Carrying a lower bound's operators from one geometry to the next: 5 electrons in 5 orbitals of HC≡C···H···BeH with H1 1.09 Å from C2 and 1.98 Å from Be

The reacting complex HC≡C···H···BeH, with H1 1.09 Å from C2 and 1.98 Å from Be, in a straight line. Bond lengths in Å: Be–H6 1.28. We keep 5 electrons in 5 localized ROHF/def2-SVP orbitals of the doublet, and freeze the other 14. Filled in the mean field: 1 = σ(H1–C2), 2 = σ(Be–H6). Half filled: 3 = sp(Be). Empty: 4 = σ*(H1–C2), 5 = σ*(Be–H6).

Let a_p and b_p remove an up and a down electron from orbital p, and E_pq = a_p†a_q + b_p†b_q. Then H = Σ h_pq E_pq + ½ Σ (pq|rs) (E_pq E_rs − δ_qr E_ps) is defined by these rounded integrals, with h_pq = h_qp and (pq|rs) = (qp|rs) = (rs|pq). Any others are set to zero. That can drop small repulsion integrals, apart from their mean field, which we add to h. With that and the rounding, this H is only a model of the active space. Energies are in millihartree.
h11 = −2039, h22 = −1630, h33 = −1442, h44 = −1046, h55 = −938, h12 = 4, h13 = −3, h14 = −95, h15 = −15, h23 = 10, h24 = −2, h25 = 47, h34 = −66, h35 = 16, h45 = 101
(11|11) = 690, (11|22) = 157, (11|33) = 311, (11|44) = 658, (11|55) = 181, (22|22) = 562, (22|33) = 277, (22|44) = 175, (22|55) = 509, (33|33) = 414, (33|44) = 338, (33|55) = 303, (44|44) = 691, (44|55) = 202, (55|55) = 499
(13|13) = 30, (14|14) = 152, (23|23) = 17, (25|25) = 112, (34|34) = 36, (35|35) = 31
(11|12) = −8, (11|13) = −65, (11|14) = 19, (11|15) = 28, (11|23) = 15, (11|25) = 11, (11|34) = 88, (11|35) = −46, (22|13) = 18, (22|14) = 14, (22|15) = −4, (22|23) = −57, (22|24) = 8, (22|25) = −97, (22|34) = −35, (22|35) = 51, (22|45) = 7, (33|13) = 31, (33|14) = 37, (33|15) = −8, (33|23) = 17, (33|24) = −5, (33|25) = 21, (33|34) = −25, (33|35) = −46, (33|45) = 8, (44|12) = −7, (44|13) = −42, (44|14) = 63, (44|15) = 23, (44|23) = 16, (44|25) = 14, (44|34) = 82, (44|35) = −50, (44|45) = 6, (55|13) = 22, (55|14) = 20, (55|15) = −5, (55|23) = −45, (55|25) = −99, (55|34) = −34, (55|35) = 39, (55|45) = 8
(13|14) = 39, (13|15) = −9, (13|34) = −21, (13|35) = −6, (14|34) = −15, (14|35) = −10, (14|45) = 11, (15|34) = 7, (23|25) = 34, (23|35) = −14, (25|34) = −6, (25|35) = −29, (34|45) = −4

E₀ is the lowest energy of this finite-basis H for 5 electrons with total spin 1/2. ⟨H⟩ is linear in the moments γ_pq = ⟨E_pq⟩ and Γ(pq|rs) = ⟨E_pq E_rs⟩ − δ_qr γ_ps, the spin-free one- and two-electron reduced density matrices (RDMs). As H is real, we can take the state to be real, with γ_pq = γ_qp and Γ(pq|rs) = Γ(rs|pq) = Γ(qp|sr). Minimizing ⟨H⟩ over all values of the moments that meet a chosen set of necessary conditions is a semidefinite program, and gives a lower bound (the variational 2-RDM method, or bootstrap).

Our operators are the excitations E_pq, the triplet excitations M_pq = √6 b_p†a_q, the singlet pairs S_pq = b_q a_p + b_p a_q, the triplet pairs T_pq = √6 a_q a_p, the hole pairs S† and T†, and c_p = √2 a_p and c†. The square roots only clear fractions. Averaging a state over all directions of its spin leaves γ and Γ unchanged, so we always do so, for trial states too. Then γ and Γ determine the averages of our operators' products, through ⟨a_p†a_q⟩ = γ_pq/2, ⟨a_p†b_r†b_s a_q⟩ = [2Γ(pq|rs) + Γ(ps|rq)]/6 and ⟨a_p†a_r†a_s a_q⟩ = [Γ(pq|rs) − Γ(ps|rq)]/6, and the same with a and b exchanged.

The N-representability conditions that we impose are:
- Sum rules, two for the number of electrons and one for the total spin: Σ γ_pp = 5, Σ_r Γ(pq|rr) = 4γ_pq and Σ Γ(pq|qp) = −4.
- The square O†O has ⟨O†O⟩ ≥ 0 for every real combination O of the operators in a chosen basis, so that their moment matrix ⟨A†B⟩ is positive semidefinite. It has a block for each type of operator, and the constant 1 counts as type E. Complete blocks give the P (S, T), Q (S†, T†) and G (E, M) conditions.

For a cubic operator O, the three-body terms cancel in the anticommutator {O†, O} = O†O + OO†, which we take as its square. So ⟨{O†, O}⟩ ≥ 0 is one more condition on the same moments (Erdahl). Cubic operators in the basis get blocks of their own, with entries ⟨{A†, B}⟩. The blocks Ec and Ma hold the products E_pq c_r (spin 1/2) and M_pq a_r (spin 3/2), and if complete they give the T2 condition. Sc and Ta hold S_pq c_r (spin 1/2) and T_pq a_r (spin 3/2), and give T1. Not all are independent, as S_pq c_r + S_qr c_p + S_rp c_q = 0.

This H is small enough to diagonalize, so we do that first. To make a trial state, we take the main kets of the exact lowest state, and optimize and round their amplitudes. This trial state, which we don't normalize, gives an upper bound. In its kets, pq creates the singlet pair a_p†b_q† + a_q†b_p†, pp creates a_p†b_p†, and a lone p creates a_p†.
ψ = 1000|11 22 3⟩ − 79|11 55 3⟩ − 74|22 44 3⟩ + 37|11 33 5⟩ + 27|22 33 4⟩ − 23|11 35 2⟩ − 23|11 55 2⟩ − 23|22 34 1⟩ − 15|11 33 2⟩ − 11|11 25 3⟩ − 9|22 44 1⟩ − 8|14 22 3⟩ − 8|22 33 1⟩ − 6|22 33 5⟩ + 6|44 55 3⟩ + 5|11 45 3⟩ − 5|15 22 4⟩ + 4|14 22 5⟩ + 4|22 45 3⟩ − 3|11 22 4⟩ + 3|11 22 5⟩ − 3|11 33 4⟩ + 3|11 34 2⟩ − 3|33 44 5⟩ − 2|11 24 5⟩ + 2|11 25 4⟩ + 2|13 22 5⟩ − 2|33 55 4⟩ + 2|34 55 1⟩ + 2|44 55 2⟩ + |14 55 3⟩ − |23 44 5⟩
Its energy is U ≈ −5795.749, and its correlation energy, counted from its first ket, is 25. The orbitals hold 1.99, 1.98, 1.00, 0.01 and 0.02 electrons. By the gap we mean U minus the lower bound, and by a gain or loss a rise or fall of the lower bound. We also use E₀ to judge our progress and decide when to stop.

We start with every linear and quadratic operator in the basis. The bound is then −5797.302.

At each step we look for single operators or small groups that would rule out the current minimizer, and shortlist them, mainly by cheap estimates that use ψ. We try each candidate by solving again, and keep the one that raises the bound most per operator. Those that we show or work through are picked afterwards: the winner, and a sample that favours large gains and violations. Choices are made before rounding, and ties or very near ties are broken arbitrarily. Gains, losses and computed bounds follow from the rounded gaps, so a very small gain or loss shows as zero. Moments, matrix entries, weights and other diagnostics are each rounded from unrounded values, so they can disagree in the last digits, or show as zero when small. Numbers are computed in floating point unless they are called proved. Proved bounds are rounded outwards, and the windows between them come from the printed numbers, as do percentages. By the minimizer we mean the optimal moments, taken near their analytic centre if they aren't unique.

The dual solution is a certificate: it writes ⟨H⟩ as the bound plus nonnegative terms, such as weighted squares. A term's slack is its value in ψ, so the slacks add up to the gap and show where the bound, or ψ, falls short. In a tight certificate, an operator's square can therefore have a large weight only if the operator nearly annihilates ψ. A certificate's split into squares isn't unique, so squares that we quote in different places can come from different splits.

Step 1. The gap is 1.553. We try 36 candidates, and show 7.
Slack in each block or other part of the certificate, leaving out any that rounds to zero: E 0.60, M 0.55, S 0.18, S† 0.19, T 0.03.
Terms with most slack, taking at most one from each block: the square of E11 + 0.99 E44 − 0.88 E14 − 2.1 + … with weight 201 has 0.33; the square of M14 − 0.54 M11 − 0.44 M44 + 0.24 M25 + … with weight 127 has 0.29.
The off-diagonal moments that lower the minimizer's energy most, relative to ψ, are Γ(13|34) = 0.053 (0.034 in ψ; coefficient −42 in ⟨H⟩, counting every term with this moment), Γ(11|13) = 0.013 (0.008 in ψ; coefficient −130 in ⟨H⟩) and Γ(25|25) = −0.163 (−0.157 in ψ; coefficient 112 in ⟨H⟩).
Gains from some candidates: E32c5 and E42c5 → 0.016; M11a4 and M31a3 → 0.091; M33a4 and M41a4 → 0.031; M43a4 → 0.027; S23c5 and S55c3 → 0.040; S33c4 → 0.002; T13a4, T14a5 and T24a5 → 0.054.
A larger group can help where its members can't. So when progress is slow, we may also add many of a block's operators at once, and repeatedly drop those that the certificate needs least. Of the groups along the way that are small enough for one step (never over 14) and keep over 15% of the gain that the pruning starts with, we take the one that gains most per operator. Blocks that are hardly violated or lack fewer than four operators are left out. A dash means that the operators added gain too little to be worth pruning, or that pruning left no such group. In block Ec the pruning starts from only 64 of the missing operators.
block | lowest eigenvalue if complete | missing operators | gain from all | group left by pruning | its gain | per operator
Ec | −0.019 | 125 | 1.406 | – | – | –
Ma | −0.014 | 50 | 0.858 | M11a4, M13a4, M31a3, M43a4 | 0.210 | 0.053
Sc | −0.021 | 50 | 1.121 | S11c2, S22c3, S22c5, S23c5, S25c1, S25c4, S33c2, S34c2, S35c2, S55c2, S55c3 | 0.185 | 0.017
Ta | −0.0051 | 10 | 0.089 | – | – | –
We keep M11a4, M13a4, M31a3 and M43a4.

In tables, O combines the new operators, and perhaps some already in the basis, so that its square has a negative average at the minimizer.

Step 2, showing only what we keep:
step | gap | add | O | ⟨{O†, O}⟩ | in ψ | gain
2 | 1.343 | M51a3 | M11a4 + 0.03 M31a3 − 0.02 M51a3 + 0.01 M13a4 | −0.00062 | 0.0025 | 0.040

Step 3. The gap is 1.303. We try 60 candidates, and show 5.
Gains from some candidates: M41a4 → 0.025; M53a5 → 0.021; S12c5 → 0.008; S23c5 and S25c3 → 0.009; T23a5 and T24a5 → 0.009.
We again add many operators at once and prune them. In block Ec the pruning starts from only 64 of the missing operators.
block | lowest eigenvalue if complete | missing operators | gain from all | group left by pruning | its gain | per operator
Ec | −0.014 | 125 | 1.156 | – | – | –
Ma | −0.011 | 45 | 0.608 | M33a4, M41a4, M53a5 | 0.125 | 0.042
Sc | −0.015 | 50 | 0.871 | – | – | –
Ta | −0.0040 | 10 | 0.040 | – | – | –
We keep M33a4, M41a4 and M53a5.
Along the way we also measured M33a4 and M41a4 together, which would have gained 0.089. That is more per operator than our choice, but we passed them over for gaining too little in all.

Step 4, showing only what we keep:
step | gap | add | O | ⟨{O†, O}⟩ | in ψ | gain
4 | 1.178 | M31a4 | M41a4 + 0.6 M31a4 − 0.3 M43a4 + 0.04 M33a4 − 0.03 M13a4 | −0.0015 | 0.0021 | 0.040

Step 5. The gap is 1.138. We try 65 candidates, and show 5.
Slack by part: E 0.45, M 0.22, S 0.12, S† 0.13, T 0.06, Ma 0.16.
Off the diagonal, the energy is lowered most by Γ(25|25) = −0.161 (−0.157 in ψ; coefficient 112 in ⟨H⟩), Γ(14|14) = −0.1498 (−0.1469 in ψ; coefficient 152 in ⟨H⟩), Γ(22|23) = 0.019 (0.015 in ψ; coefficient −114 in ⟨H⟩) and Γ(23|35) = 0.052 (0.037 in ψ; coefficient −28 in ⟨H⟩).
Gains from some candidates: E21c4 → 0.000; M34a5 → 0.020; M53a4 → 0.019; S23c5 and S55c3 → 0.005; S33c1 and S45c1 → 0.002.
We again add many operators at once and prune them. In block Ec the pruning starts from only 64 of the missing operators.
block | lowest eigenvalue if complete | missing operators | gain from all | group left by pruning | its gain | per operator
Ec | −0.011 | 125 | 0.991 | – | – | –
Ma | −0.0080 | 41 | 0.443 | M23a5, M33a5, M52a5 | 0.077 | 0.026
Sc | −0.014 | 50 | 0.715 | – | – | –
Ta | −0.0031 | 10 | 0.030 | – | – | –
We keep M23a5, M33a5 and M52a5.

Step 6, showing only what we keep:
step | gap | add | O | ⟨{O†, O}⟩ | in ψ | gain
6 | 1.061 | M53a4 | M41a4 − 0.5 M43a4 − 0.2 M53a4 − 0.03 M13a4 + 0.03 M33a4 | −0.00066 | 0.0021 | 0.019

Step 7. The gap is 1.042. We try 60 candidates, and show 7.
Terms with most slack: the square of E44 − E14 + 0.98 E11 − 1.83 + … with weight 236 has 0.22; the square of M11a4 − 0.61 M41a4 − 0.54 M52a5 + 0.3 M53a5 + … with weight 73 has 0.16; the square of S11† + 0.14 S33† + 0.14 S14† + 0.08 S44† + … with weight 80 has 0.10.
Gains from some candidates: M21a2 → 0.012; M22a3 → 0.012; M32a5 → 0.012; M34a5 → 0.014; S33c2, S35c2 and S45c2 → 0.008; S33c2 and S45c2 → 0.003; T12a5, T13a4 and T23a5 → 0.006.
We again add many operators at once and prune them. In block Ec the pruning starts from only 64 of the missing operators.
block | lowest eigenvalue if complete | missing operators | gain from all | group left by pruning | its gain | per operator
Ec | −0.017 | 125 | 0.895 | – | – | –
Ma | −0.0062 | 37 | 0.347 | M11a3, M14a5, M22a3, M34a5, M41a5 | 0.087 | 0.017
Sc | −0.016 | 50 | 0.623 | – | – | –
Ta | −0.0038 | 10 | 0.050 | T12a3, T12a4, T12a5, T13a4, T13a5, T14a5, T23a4, T23a5, T24a5, T34a5 | 0.050 | 0.0050
We keep M11a3, M14a5, M22a3, M34a5 and M41a5.

Steps 8 and 9, showing only what we keep:
step | gap | add | O | ⟨{O†, O}⟩ | in ψ | gain
8 | 0.955 | M32a5 | M22a3 + 0.6 M32a5 + 0.6 M52a5 − 0.04 M23a5 + 0.03 M33a5 | −0.0019 | 0.0016 | 0.029
9 | 0.926 | M44a5, M54a5 | M52a5 − 0.8 M53a5 + 0.5 M54a5 + 0.4 M44a5 − 0.04 M23a5 + 0.03 M33a5 | −0.0012 | 0.0033 | 0.045

Step 10. The gap is 0.881. We try 56 candidates, and show 4.
Gains from some candidates: M11a5, M31a5 and M51a5 → 0.045; M41a3 → 0.008; M42a4 → 0.003; S11c4 and S14c3 → 0.009.
We again add many operators at once and prune them. In block Ec the pruning starts from only 64 of the missing operators.
block | lowest eigenvalue if complete | missing operators | gain from all | group left by pruning | its gain | per operator
Ec | −0.012 | 125 | 0.734 | – | – | –
Ma | −0.0043 | 29 | 0.186 | M11a5, M31a5 | 0.032 | 0.016
Sc | −0.013 | 50 | 0.502 | – | – | –
Ta | −0.0033 | 10 | 0.040 | T12a5, T13a4, T23a4, T23a5, T24a5 | 0.020 | 0.0040
We keep M11a5 and M31a5.

At step 6 we also tried adding many operators at once and pruning them, but got no better small group. With 23 operators added, the gap is 0.849. We stop here, after trying two more steps and undoing them, because they gain little per operator. The first one's best candidate, M51a5, would gain only 0.013. Adding many operators at once and pruning them gives no better small group. The gap misses our target of 0.786 by a factor of about 1.08, so we loosen our targets for the later geometries by that factor. We try removing each cubic operator in turn, and drop M53a4, which adds little. The gap is then 0.861.

The sum-of-squares certificate for the conditions that we chose, rounded to rational numbers and verified in exact arithmetic, proves E₀ ≥ −5796.610. These are some of its main squares:
weight | operator | slack
433 | E14 − 0.44 E44 − 0.44 E11 + 1 + … | 0.12
199 | E44 + 0.97 E11 + 0.5 E34 − 1.22 + … | 0.13
67 | M41a4 − 0.93 M11a4 − 0.54 M43a4 − 0.28 M44a5 + … | 0.14
63 | M52a5 − 0.45 M53a5 + 0.28 M22a3 + 0.23 M11a3 + … | 0.07
Since E14 takes an electron from the nearly empty σ*(H1–C2), it nearly annihilates ψ, and its square averages to only 0.012 there.
The sum E11 + E44 counts the electrons in σ(H1–C2) and σ*(H1–C2) together, and that number fluctuates much less than its parts: its variance is 0.0012 in ψ, against 0.024 for E44 alone.

With the trial state, we have proved −5796.610 ≤ E₀ ≤ −5795.749, a window of 0.861, or 3.4% of ψ's correlation energy. Our earlier diagonalization gave E₀ ≈ −5795.781, so the lower bound is off by 0.829 and the upper by 0.032.

The next geometry: 5 electrons in 5 orbitals of HC≡C···H···BeH with H1 1.28 Å from C2 and 1.51 Å from Be. The orbitals are now 1 = σ(H1–C2), 2 = σ(Be–H6), 3 = sp(C2) − sp(Be), 4 = σ*(C2–H1–Be), 5 = σ*(Be–H6). We number each geometry's orbitals to match the last as well as we can, by their names, integrals and mean-field density, and carry each operator over by those numbers. H now has these integrals:
h11 = −2038, h22 = −1675, h33 = −1558, h44 = −1137, h55 = −964, h12 = 2, h13 = 40, h14 = 141, h15 = −11, h23 = −6, h24 = −2, h25 = 40, h34 = −67, h35 = −30, h45 = −136
(11|11) = 605, (11|22) = 184, (11|33) = 420, (11|44) = 569, (11|55) = 209, (22|22) = 565, (22|33) = 255, (22|44) = 219, (22|55) = 518, (33|33) = 411, (33|44) = 426, (33|55) = 277, (44|44) = 608, (44|55) = 243, (55|55) = 513
(13|13) = 92, (14|14) = 124, (15|15) = 6, (23|23) = 13, (25|25) = 115, (34|34) = 73, (35|35) = 23
(11|12) = −11, (11|13) = 58, (11|14) = −74, (11|15) = 16, (11|23) = −18, (11|24) = 6, (11|25) = 16, (11|34) = 106, (11|35) = 54, (11|45) = −5, (22|13) = −39, (22|14) = −6, (22|23) = 51, (22|24) = −17, (22|25) = −98, (22|34) = −48, (22|35) = −44, (22|45) = −9, (33|13) = −21, (33|14) = −26, (33|15) = −6, (33|23) = −14, (33|24) = 7, (33|25) = 21, (33|34) = 14, (33|35) = 43, (33|45) = −8, (44|12) = −8, (44|14) = −127, (44|15) = 9, (44|23) = −16, (44|24) = 8, (44|25) = 21, (44|34) = 83, (44|35) = 50, (44|45) = −13, (55|13) = −43, (55|14) = −12, (55|15) = −5, (55|23) = 42, (55|24) = −10, (55|25) = −104, (55|34) = −45, (55|35) = −37, (55|45) = −10
(12|13) = −6, (12|34) = −6, (13|14) = 54, (13|15) = 19, (13|25) = −7, (13|34) = 55, (13|45) = 10, (14|34) = −5, (14|35) = −7, (14|45) = 12, (15|34) = 12, (23|24) = −5, (23|25) = −30, (23|35) = −10, (24|25) = 5, (25|34) = −8, (25|35) = 26, (34|35) = 10, (34|45) = 6

As before, we first diagonalize H and make a trial state:
ψ = 1000|11 22 3⟩ − 80|11 55 3⟩ − 68|22 44 3⟩ + 58|22 34 1⟩ + 40|22 33 4⟩ − 33|11 33 5⟩ + 23|14 22 3⟩ + 21|11 55 2⟩ − 17|11 35 2⟩ + 15|22 33 1⟩ + 15|22 33 5⟩ + 13|11 33 2⟩ − 11|11 45 3⟩ − 9|11 22 5⟩ − 9|11 25 3⟩ − 8|11 22 4⟩ − 7|11 33 4⟩ − 7|15 22 4⟩ − 5|22 45 3⟩ − 5|34 55 1⟩ + 5|44 55 3⟩ − 4|11 24 5⟩ − 4|11 34 2⟩ − 4|13 22 5⟩ + 4|22 35 1⟩ − 4|22 44 1⟩ − 4|25 33 1⟩ + 3|14 22 5⟩ + 3|22 34 5⟩ − 3|22 55 3⟩ + 3|33 44 5⟩ − 3|33 55 4⟩ − 2|11 44 3⟩ − 2|14 55 3⟩
Its energy is U ≈ −5860.258, and its correlation energy, counted from its first ket, is 27. The orbitals hold 1.98, 1.98, 1.00, 0.02 and 0.02 electrons.

With the same 22 cubic operators, the bound is −5862.604 and the gap is 2.346. This is what removing some of them would lose, for the last H and for this one:
operator | loss before | loss now
M11a3 | 0.032 | 0.118
M11a4 | 0.245 | 0.240
M13a4 | 0.242 | 0.217
M14a5 | 0.056 | 0.133
M31a4 | 0.033 | 0.321
M31a5 | 0.032 | 0.048
M33a4 | 0.136 | 0.190
M44a5 | 0.072 | 0.015
M51a3 | 0.033 | 0.034
M54a5 | 0.049 | 0.040

If a square averages to −v at the minimizer, forcing it up to zero should raise the bound by about kv²/2, where k is its stiffness. A new operator often gains more than that, since it allows other squares too. One extra solve gives the stiffness of every square: 1/k = gᵀ(∇²Φ)⁻¹g, where g is the gradient of that average with respect to the independent moments, and Φ = −μ Σ log det is the interior-point solver's barrier, summed over the blocks and scalar inequalities, at the central path's point with μ = gap/200.

Step 1. The gap is 2.346. We try 37 candidates, and show 10.
Slack by part: E 1.03, M 0.30, S 0.19, S† 0.26, T 0.05, Ma 0.52.
Off the diagonal, the energy is lowered most by Γ(14|14) = −0.148 (−0.134 in ψ; coefficient 124 in ⟨H⟩), Γ(11|34) = −0.021 (−0.016 in ψ; coefficient 212 in ⟨H⟩) and Γ(13|34) = −0.093 (−0.087 in ψ; coefficient 110 in ⟨H⟩).
add | lowest eigenvector of the enlarged matrix | eigenvalue −v | eigenvector's square in ψ | k | kv²/2 | gain
M21a4 | 0.5 M41a4 + 0.5 M21a4 − 0.4 M22a3 + 0.4 M43a4 + … | −0.0017 | 0.0063 | 4700 | 0.007 | 0.012
M22a4 | 0.5 M22a4 − 0.5 M41a4 − 0.5 M43a4 − 0.4 M22a3 + … | −0.0012 | 0.0024 | 2300 | 0.002 | 0.007
M32a4 | 0.6 M41a4 + 0.5 M43a4 + 0.3 M31a4 − 0.09 M32a4 + … | −0.00033 | 0.0040 | 23000 | 0.001 | 0.006
M41a3 | 0.6 M11a3 − 0.5 M43a4 − 0.4 M41a4 − 0.04 M41a3 + … | −0.0038 | 0.0018 | 28000 | 0.20 | 0.314
M42a5 | 0.7 M42a5 + 0.5 M52a5 + 0.4 M53a5 + 0.2 M44a5 + … | −0.0013 | 0.0054 | 5100 | 0.004 | 0.007
M52a3 | 0.7 M54a5 − 0.4 M31a5 + 0.4 M52a5 + 0.015 M52a3 + … | −0.00049 | 0.011 | 5700 | 0.001 | 0.005
S33c2 | S33c2 | −0.0025 | 0.019 | 250 | 0.001 | 0.001
S33c2, S33c4, S45c2 | 0.8 S33c2 + 0.6 S45c2 + 0.3 S33c4 | −0.017 | 0.014 | 540 | 0.078 | 0.054
S33c2, S45c2 | 0.8 S33c2 + 0.6 S45c2 | −0.015 | 0.014 | 540 | 0.061 | 0.042
T12a4, T23a5, T24a5 | 0.9 T23a5 − 0.3 T24a5 − 0.2 T12a4 | −0.0024 | 0.00043 | 9900 | 0.029 | 0.031
We keep M41a3, which takes two electrons from σ(H1–C2) and sp(C2) − sp(Be) and puts one into σ*(C2–H1–Be). To see why M11a3 and M41a3 go together, note that M11a3|22 34 1⟩ = M41a3|11 22 3⟩ and M11a3|14 22 3⟩ = −M41a3|11 22 3⟩. In ψ, |22 34 1⟩, |14 22 3⟩ and |11 22 3⟩ have amplitudes 58, 23 and 1000, so they cancel in M11a3 − 0.035 M41a3. Its square averages to 0.0045 in ψ, against 0.0086 for M11a3 alone.

With 1 operator added, the gap is 2.032. We stop here, because the gap meets our loosened target of 2.087, though it misses the original one of 1.934. Complete blocks would leave 0.243. We try removing each cubic operator in turn, and drop M32a5 and M51a3, which add little. The gap is then 2.051.

The sum-of-squares certificate for the conditions that we chose, rounded to rational numbers and verified in exact arithmetic, proves E₀ ≥ −5862.309. These are some of its main squares:
weight | operator | slack
309 | E25 − 0.33 E55 − 0.32 E22 + 0.69 + … | 0.09
144 | E55 + 0.98 E22 − 0.6 E44 − 0.98 + … | 0.20
38 | M43a4 + 0.97 M41a4 − 0.97 M11a3 + 0.78 M11a4 + … | 0.24
14 | M22a3 − M52a5 − 0.99 M53a5 + 0.42 M31a4 + … | 0.12
The sum E22 + E55 counts the electrons in σ(Be–H6) and σ*(Be–H6) together, and that number fluctuates much less than its parts: its variance is 0.0028 in ψ, against 0.029 for E55 alone.

With the trial state, we have proved −5862.309 ≤ E₀ ≤ −5860.257, a window of 2.052, or 7.6% of ψ's correlation energy. Our earlier diagonalization gave E₀ ≈ −5860.331, so the lower bound is off by 1.978 and the upper by 0.074.

The next geometry: 5 electrons in 5 orbitals of HC≡C···H···BeH with H1 1.75 Å from C2 and 1.32 Å from Be. The orbitals are now 1 = σ(C2–H1–Be), 2 = σ(Be–H6), 3 = sp(C2), 4 = σ*(H1–Be), 5 = σ*(Be–H6). H now has these integrals:
h11 = −1887, h22 = −1680, h33 = −1497, h44 = −1116, h55 = −972, h13 = 44, h14 = −132, h15 = 14, h23 = −12, h24 = 8, h25 = 36, h34 = −25, h35 = −6, h45 = 184
(11|11) = 530, (11|22) = 224, (11|33) = 395, (11|44) = 509, (11|55) = 242, (22|22) = 572, (22|33) = 169, (22|44) = 255, (22|55) = 529, (33|33) = 551, (33|44) = 341, (33|55) = 180, (44|44) = 531, (44|55) = 269, (55|55) = 527
(13|13) = 92, (14|14) = 115, (25|25) = 122, (34|34) = 30
(11|12) = −10, (11|13) = −53, (11|14) = 117, (11|15) = −22, (11|24) = −16, (11|25) = 27, (11|34) = −24, (11|35) = 22, (11|45) = 13, (22|13) = −43, (22|14) = −22, (22|15) = 10, (22|23) = 26, (22|24) = 25, (22|25) = −106, (22|34) = 31, (22|35) = −20, (22|45) = 14, (33|12) = −10, (33|13) = 96, (33|14) = 44, (33|15) = −6, (33|23) = −14, (33|24) = −8, (33|25) = 15, (33|34) = −63, (33|35) = 28, (44|12) = −7, (44|13) = −73, (44|14) = 126, (44|15) = −16, (44|24) = −16, (44|25) = 29, (44|34) = −16, (44|35) = 14, (44|45) = 14, (55|13) = −47, (55|14) = −20, (55|15) = 8, (55|23) = 22, (55|24) = 14, (55|25) = −113, (55|34) = 31, (55|35) = −19, (55|45) = 14
(12|14) = −8, (12|25) = 6, (13|14) = −12, (13|15) = 10, (13|23) = −6, (13|25) = −8, (13|34) = −29, (14|24) = −6, (14|34) = −36, (14|45) = 6, (23|25) = −12, (25|35) = 11, (25|45) = −6

As before, we first diagonalize H and make a trial state:
ψ = 1000|11 22 3⟩ − 87|11 55 3⟩ − 77|22 44 3⟩ − 46|22 34 1⟩ − 31|22 44 1⟩ − 20|14 22 3⟩ + 15|11 22 4⟩ − 14|11 33 5⟩ + 13|11 45 3⟩ − 11|13 22 5⟩ − 11|22 33 4⟩ + 11|22 45 3⟩ + 10|11 55 2⟩ + 10|22 33 5⟩ − 9|11 22 5⟩ − 6|25 33 1⟩ + 6|44 55 3⟩ − 5|12 44 3⟩ + 5|22 45 1⟩ − 4|11 24 3⟩ − 4|15 22 3⟩ + 4|34 55 1⟩ + 3|11 33 2⟩ + 3|11 33 4⟩ − 3|11 44 3⟩ + 3|44 55 1⟩ + 2|11 25 3⟩ − 2|11 45 2⟩ + 2|13 55 2⟩ + 2|14 55 3⟩ − 2|22 55 3⟩ + |11 34 2⟩ + |12 45 3⟩ + |15 44 3⟩
Its energy is U ≈ −5620.242, and its correlation energy, counted from its first ket, is 23. The orbitals hold 1.98, 1.98, 1.00, 0.02 and 0.02 electrons.

With the same 21 cubic operators, the bound is −5621.728 and the gap is 1.486. This is what removing some of them would lose, for the last H and for this one:
operator | loss before | loss now
M13a4 | 0.545 | 0.112
M23a5 | 0.108 | 0.001
M33a4 | 0.275 | 0.090
M41a3 | 0.338 | 0.334
M41a4 | 0.356 | 0.144
M54a5 | 0.066 | 0.098

Step 1. The gap is 1.486. We try 37 candidates, and show 12.
Slack by part: E 0.39, M 0.26, S 0.20, S† 0.26, T 0.04, T† 0.01, Ma 0.33.
Terms with most slack: the square of E55 + 0.94 E22 + 0.42 E34 − 2.16 + … with weight 169 has 0.26; the square of M41a4 − 0.95 M11a4 − 0.9 M11a3 + 0.66 M54a5 + … with weight 25 has 0.23; the square of M14 + 0.29 M55 − 0.2 M34 − 0.2 M44 + … with weight 94 has 0.17.
(a) The minimizer has γ34 = 0.023 (0.016 in ψ; coefficient −50 in ⟨H⟩). For A = T23a5 and B = T24a5,
⟨{A†, A}⟩ = 6 − 3γ22 − 3γ33 − 3γ55 + Γ(22|33) + Γ(22|55) − Γ(23|32) − Γ(25|52) + Γ(33|55) − Γ(35|53) = −0.001
⟨{A†, B}⟩ = −3γ34 + Γ(22|34) − Γ(23|42) + Γ(34|55) − Γ(35|54) = −0.0056, ⟨{B†, B}⟩ = 6 − 3γ22 − 3γ44 − 3γ55 + Γ(22|44) + Γ(22|55) − Γ(24|42) − Γ(25|52) + Γ(44|55) − Γ(45|54) = 0.001
So O = A + 0.8B has ⟨{O†, O}⟩ = −0.0093, against 0.00094 in ψ.
Adding T23a5 and T24a5 would give the enlarged matrix the lowest eigenvalue −0.0060, whose eigenvector's square has stiffness 6000, which suggests a gain of 0.11. They gain 0.119, and separately they gain 0.038 and 0.000.
(b) The minimizer has Γ(11|34) = 0.045 (0.032 in ψ; coefficient −48 in ⟨H⟩) and Γ(33|34) = 0.003 (−0.001 in ψ; coefficient −126 in ⟨H⟩). For A = S33c1, B = S34c1 and C = S44c3,
⟨{A†, A}⟩ = 8 − 4γ11 − 8γ33 + 4Γ(11|33) + 4Γ(33|33) = 0.007
⟨{A†, B}⟩ = −4γ34 + 2Γ(11|34) + 4Γ(33|34) = 0.009, ⟨{B†, B}⟩ = 4 − 2γ11 − 2γ33 − 2γ44 + Γ(11|33) + Γ(11|44) + 2Γ(33|44) + 2Γ(34|43) = 0.011
⟨{A†, C}⟩ = −4Γ(14|34) = −0.12, ⟨{B†, C}⟩ = 2γ14 + 2Γ(13|34) − 2Γ(14|44) = 0.17, ⟨{C†, C}⟩ = 8 − 4γ33 − 8γ44 + 4Γ(33|44) + 4Γ(44|44) = 3.98
So O = A − B + 0.1C has ⟨{O†, O}⟩ = −0.018, against 0.0092 in ψ.
Adding S33c1, S34c1 and S44c3 would give eigenvalue −0.011 and stiffness 3100, so we expect 0.19. They gain 0.185, though none of them helps alone.
(c) The minimizer has γ55 = 0.0178 (0.0165 in ψ). For A = T23a5,
⟨{A†, A}⟩ = 6 − 3γ22 − 3γ33 − 3γ55 + Γ(22|33) + Γ(22|55) − Γ(23|32) − Γ(25|52) + Γ(33|55) − Γ(35|53) = −0.0015
So O = A has ⟨{O†, O}⟩ = −0.0015, against 0.0015 in ψ.
Adding T23a5 would give eigenvalue −0.0015 and stiffness 30000, so we expect 0.034. It gains 0.038.
Gains from other candidates: M21a2 → 0.019; M22a4 → 0.021; M42a4 → 0.013; M42a5 → 0.013; M43a5 → 0.045; M51a3 → 0.027; M51a5 → 0.009; M53a4 → 0.008; S14c3 and S33c1 → 0.056.
We keep S33c1, S34c1 and S44c3. The new certificate has S44c3 in the square of S34c1 − 0.72 S33c1 − 0.07 S44c3, with weight 21.

Step 2. The gap is 1.301. We try 51 candidates, and show 11.
(a) The minimizer has γ34 = 0.022 (0.016 in ψ; coefficient −50 in ⟨H⟩). For A = T23a5, B = T24a5 and C = T12a3,
⟨{A†, A}⟩ = 6 − 3γ22 − 3γ33 − 3γ55 + Γ(22|33) + Γ(22|55) − Γ(23|32) − Γ(25|52) + Γ(33|55) − Γ(35|53) = −0.0013
⟨{A†, B}⟩ = −3γ34 + Γ(22|34) − Γ(23|42) + Γ(34|55) − Γ(35|54) = −0.0040, ⟨{B†, B}⟩ = 6 − 3γ22 − 3γ44 − 3γ55 + Γ(22|44) + Γ(22|55) − Γ(24|42) − Γ(25|52) + Γ(44|55) − Γ(45|54) = 0.003
⟨{A†, C}⟩ = −3γ15 − Γ(12|25) − Γ(13|35) + Γ(15|22) + Γ(15|33) = 0.03, ⟨{B†, C}⟩ = −Γ(14|35) + Γ(15|34) = 0.02, ⟨{C†, C}⟩ = 6 − 3γ11 − 3γ22 − 3γ33 + Γ(11|22) + Γ(11|33) − Γ(12|21) − Γ(13|31) + Γ(22|33) − Γ(23|32) = 2.95
So O = A + 0.6B − 0.01C has ⟨{O†, O}⟩ = −0.0056, against 0.00088 in ψ.
Adding T12a3, T23a5 and T24a5 would give eigenvalue −0.0040 and stiffness 8500, so we expect 0.068. They gain 0.086, and separately they gain 0.000, 0.031 and 0.000.
(b) The minimizer has Γ(11|34) = 0.043 (0.032 in ψ; coefficient −48 in ⟨H⟩). For A = S34c1, B = S33c1, C = S44c3 and D = S11c3,
⟨{A†, A}⟩ = 4 − 2γ11 − 2γ33 − 2γ44 + Γ(11|33) + Γ(11|44) + 2Γ(33|44) + 2Γ(34|43) = 0.0120
⟨{A†, B}⟩ = −4γ34 + 2Γ(11|34) + 4Γ(33|34) = 0.0001, ⟨{B†, B}⟩ = 8 − 4γ11 − 8γ33 + 4Γ(11|33) + 4Γ(33|33) = 0.012
⟨{A†, C}⟩ = 2γ14 + 2Γ(13|34) − 2Γ(14|44) = 0.178, ⟨{B†, C}⟩ = −4Γ(14|34) = −0.124, ⟨{C†, C}⟩ = 8 − 4γ33 − 8γ44 + 4Γ(33|44) + 4Γ(44|44) = 3.98
⟨{A†, D}⟩ = 2γ14 − 2Γ(11|14) − 2Γ(13|34) − 2Γ(14|33) = −0.176, ⟨{B†, D}⟩ = 4γ13 − 4Γ(11|13) − 4Γ(13|33) = 0.02, ⟨{C†, D}⟩ = 4Γ(14|14) = −0.64, ⟨{D†, D}⟩ = 8 − 8γ11 − 4γ33 + 4Γ(11|11) + 4Γ(11|33) = 3.98
So O = A − 0.5B − 0.05C + 0.04D has ⟨{O†, O}⟩ = −0.0051, against 0.0010 in ψ.
Adding S11c3 would give eigenvalue −0.0043 and stiffness 25000, so we expect 0.23. It gains 0.160.
Gains from other candidates: M22a4 → 0.017; M24a5 → 0.006; M43a5 → 0.031; S13c4 and S33c4 → 0.072; S24c1 → 0.007; S33c4 → 0.034; S33c5 → 0.002; S45c3 → 0.026; T23a5 and T24a5 → 0.070.
We keep S11c3, which takes three electrons from σ(C2–H1–Be) and sp(C2). Note that S34c1|22 34 1⟩ = S11c3|11 22 3⟩ and S34c1|14 22 3⟩ = −0.5 S11c3|11 22 3⟩. In ψ, |22 34 1⟩, |14 22 3⟩ and |11 22 3⟩ have amplitudes −46, −20 and 1000, so they cancel in S34c1 + 0.036 S11c3. Its square averages to 0.0053 in ψ, against 0.011 for S34c1 alone. The new certificate has S11c3 in the square of S34c1 − 0.43 S33c1 − 0.05 S44c3 + 0.03 S11c3, with weight 49.

With 4 operators added, the gap is 1.141. We stop here, because the gap meets our loosened target of 1.262, and it meets the original one of 1.169 too. Complete blocks would leave 0.153. We try removing each cubic operator in turn, and drop 10 that add little. We keep these, with a gap of 1.191:
Block Ma: M11a3, M11a4, M13a4, M22a3, M31a3, M41a3, M41a4, M43a4, M44a5, M53a5, M54a5
Block Sc: S11c3, S33c1, S34c1, S44c3

The sum-of-squares certificate for the conditions that we chose, rounded to rational numbers and verified in exact arithmetic, proves E₀ ≥ −5621.433. These are some of its main squares:
weight | operator | slack
321 | E25 − 0.31 E55 − 0.31 E22 + 0.54 + … | 0.05
223 | E55 + 0.96 E22 − 0.34 E14 − 2.09 + … | 0.05
50 | S34c1 − 0.43 S33c1 − 0.05 S44c3 + 0.03 S11c3 | 0.04
47 | M43a4 − 0.6 M11a4 − 0.51 M11a3 + 0.32 M53a5 + … | 0.10
Since S34c1 takes an electron from the nearly empty σ*(H1–Be), and its adjoint puts an electron into the nearly full σ(C2–H1–Be), both nearly annihilate ψ, and its square averages to only 0.011 there.

With the trial state, we have proved −5621.433 ≤ E₀ ≤ −5620.241, a window of 1.192, or 5.2% of ψ's correlation energy. Our earlier diagonalization gave E₀ ≈ −5620.292, so the lower bound is off by 1.141 and the upper by 0.051.

Here is a summary, with the gap that each H has if we give it the final basis, or complete blocks:
H1–C2 minus H1–Be in Å | gap at first | added | dropped | kept | gap then | with the final basis | with complete blocks
−0.89 | 1.553 | 23 | 1 | 22 | 0.861 | 1.218 | 0.119
−0.23 | 2.346 | 1 | 2 | 21 | 2.051 | 2.497 | 0.243
0.43 | 1.486 | 4 | 10 | 15 | 1.191 | 1.191 | 0.153